Stability against breakup of charges (−2, −1, +3, +2, −2) of masses (3, 2, 1, 1, 1) in a plane

Five point charges move in a continuous plane, with H = Σ pᵢ²/2mᵢ + Σᵢ<ⱼ qᵢqⱼ/rᵢⱼ and ħ = 1. Particles 1 to 5 have charges −2, −1, +3, +2, −2 and masses 3, 2, 1, 1, 1. E is the bottom of the spectrum, at zero total momentum. Labels such as 13 name groups of particles. Is there a bound state, and by how much?

All bounds are rounded outwards (lower ones down, upper ones up), with T rounded up. Percentages come from the printed numbers and, except the first trial function's, are rounded down.

By the HVZ theorem the continuum starts at the lowest breakup into two fragments. A trial energy proves binding only against lower bounds on those. A fragment with no attraction counts as 0, and a pair with attraction −g/r and ν = 1/mᵢ + 1/mⱼ has −2g²/ν. Triples are bounded below by a verified local energy (Barta) or by their pairs, and quadruples by a splitting into triples. Upper bounds come from Gaussians or from their own breakups. Rounded outwards:
13: g = 6, ν = 4/3, energy −54
14: g = 4, ν = 4/3, energy −24
23: g = 3, ν = 1.5, energy −12
24: g = 2, ν = 1.5, energy [−5.334, −5.333]
35: g = 6, ν = 2, energy −36
45: g = 4, ν = 2, energy −16
123: [−57.366, −57.063], at least 5.6% below its pair 13
124: [−24.124, −24.002], at least 0.0083% below its pair 14
134: [−54.091, −54.000], not shown to be below its pair 13
135: [−64.070, −63.777], at least 18% below its pair 13
145: [−24.456, −24.322], at least 1.3% below its pair 14
234: [−12.023, −12.000], not shown to be below its pair 23
235: [−39.378, −39.193], at least 8.8% below its pair 35
245: [−16.111, −16.036], at least 0.22% below its pair 45
345: [−36.054, −36.000], not shown to be below its pair 35
1234: [−62.484, −59.333]
1235: [−65.322, −63.777]
1245: [−25.019, −24.322]
1345: [−84.685, −74.314]
2345: [−44.213, −41.333]

The breakups are:
fragments | their charges | energy
1345 + 2 | +1, −1 | [−84.685, −74.314]
123 + 45 | 0, 0 | [−73.366, −73.063]
245 + 13 | −1, +1 | [−70.111, −70.036]
135 + 24 | −1, +1 | [−69.404, −69.110]
1235 + 4 | −2, +2 | [−65.322, −63.777]
235 + 14 | 0, 0 | [−63.378, −63.193]
124 + 35 | −1, +1 | [−60.124, −60.002]
1234 + 5 | +2, −2 | [−62.484, −59.333]
134 + 25 | +3, −3 | [−54.091, −54.000]
2345 + 1 | +2, −2 | [−44.213, −41.333]
145 + 23 | −2, +2 | [−36.456, −36.322]
345 + 12 | +3, −3 | [−36.054, −36.000]
1245 + 3 | −3, +3 | [−25.019, −24.322]
234 + 15 | +4, −4 | [−12.023, −12.000]
125 + 34 | −5, +5 | 0
The lowest is 1345 + 2. If the lowest breakup has oppositely charged fragments, their 1/r tail binds them. So it's enough to get below the breakups whose fragments aren't oppositely charged, which lie at or above −73.366 (123 + 45). The fragments 1345 + 2 already do, so the system is bound whatever a trial function gives.

A first trial function is exp(−Σ aᵢⱼrᵢⱼ²), with a₁₃ = 32, a₁₄ = 0.095, a₂₃ = 0.77, a₂₄ = 0.040, a₃₅ = 0.095, a₄₅ = 6.2 and the rest zero. Its kinetic energy is Σaν ≈ (32 × 4/3 + 0.095 × 4/3 + 0.77 × 1.5 + 0.040 × 1.5 + 0.095 × 2 + 6.2 × 2) ≈ 56.6. Each ⟨1/r⟩ is √(2π/Ω), where Ω is the pair's resistance in a network of conductances aᵢⱼ: Ω₁₂ = 1.275, Ω₁₃ = 0.03120, Ω₁₄ = 4.424, Ω₁₅ = 4.451, Ω₂₃ = 1.245, Ω₂₄ = 5.228, Ω₂₅ = 5.261, Ω₃₄ = 4.419, Ω₃₅ = 4.445, Ω₄₅ = 0.1599. The potential energy is 2 × 2.220 − 6 × 14.19 − 4 × 1.192 + 4 × 1.188 − 3 × 2.246 − 2 × 1.096 + 2 × 1.093 + 6 × 1.192 − 6 × 1.189 − 4 × 6.269 ≈ −112.5. The total, about −55.9, is 34% short of −84.685.

Sums of such Gaussians, with every aᵢⱼ locally optimized as a random search adds terms, under a growing cap on their widths, give in ball arithmetic the upper bounds U. Margins are relative, and rounded down.
Gaussians | U | margin below −84.685 | below −74.314 (no proof) | seconds
1 | −56.8 | −33.0% | −23.6% | 0.09
4 | −70.0 | −17.4% | −5.81% | 0.4
12 | −72.4 | −14.6% | −2.58% | 1.3
35 | −77.025 | −9.05% | 3.64% | 2.9
100 | −77.823 | −8.11% | 4.72% | 6.3
300 | −78.021 | −7.87% | 4.98% | 29

The system is bound, as argued above. But U doesn't get below −84.685, so no least binding energy is proved. A separate splitting of H into triples gives E ≥ −98.62, so the binding energy is at most 24.4.

In the last trial state (⟨1/r⟩ is rounded so as to raise the energy, and ⟨r⟩ is uncertified):
pairs | qᵢqⱼ | ⟨1/r⟩ | ⟨r⟩ | ⟨r⟩ of the pair alone
12 | +2 | 4.5441 | 0.362 | –
13 | −6 | 15.790 | 0.134 | 0.111
14 | −4 | 6.8175 | 0.293 | 0.167
15 | +4 | 5.8570 | 0.276 | –
23 | −3 | 5.2294 | 0.362 | 0.250
24 | −2 | 4.8381 | 0.385 | 0.375
25 | +2 | 3.7768 | 0.418 | –
34 | +6 | 4.7707 | 0.324 | –
35 | −6 | 8.2140 | 0.256 | 0.167
45 | −4 | 7.0189 | 0.276 | 0.250
Its potential energy is thus V ≤ −156.04, and its kinetic energy is found to be T ≤ 38.077/m₁ + 4.8266/m₂ + 38.953/m₃ + 10.823/m₄ + 13.142/m₅. For other masses the same state, best dilated, gives E ≤ −V²/(4T). That proves binding if it's below each breakup whose fragments don't have opposite charges, since a 1/r tail binds any that do. For a fragment of three or more, lighter particles keep the lower bound, and ones f times as heavy at worst multiply it by f. For example:
change | T | E ≤ | those breakups ≥ | verdict
m₁ × 0.8 | 81.197 | −74.96 | −73.37 (123 + 45) | bound
m₁ × 1.25 | 75.486 | −80.63 | −87.71 (123 + 45) | undecided
m₂ × 0.8 | 78.627 | −77.41 | −73.37 (123 + 45) | bound
m₂ × 1.25 | 77.541 | −78.50 | −87.71 (123 + 45) | undecided
m₃ × 0.8 | 87.762 | −69.35 | −73.37 (123 + 45) | undecided
m₃ × 1.25 | 70.234 | −86.66 | −87.71 (123 + 45) | undecided
m₄ × 0.8 | 80.730 | −75.40 | −71.59 (123 + 45) | bound
m₄ × 1.25 | 75.860 | −80.24 | −75.15 (123 + 45) | bound
m₅ × 0.8 | 81.310 | −74.86 | −71.59 (123 + 45) | bound
m₅ × 1.25 | 75.396 | −80.73 | −75.15 (123 + 45) | bound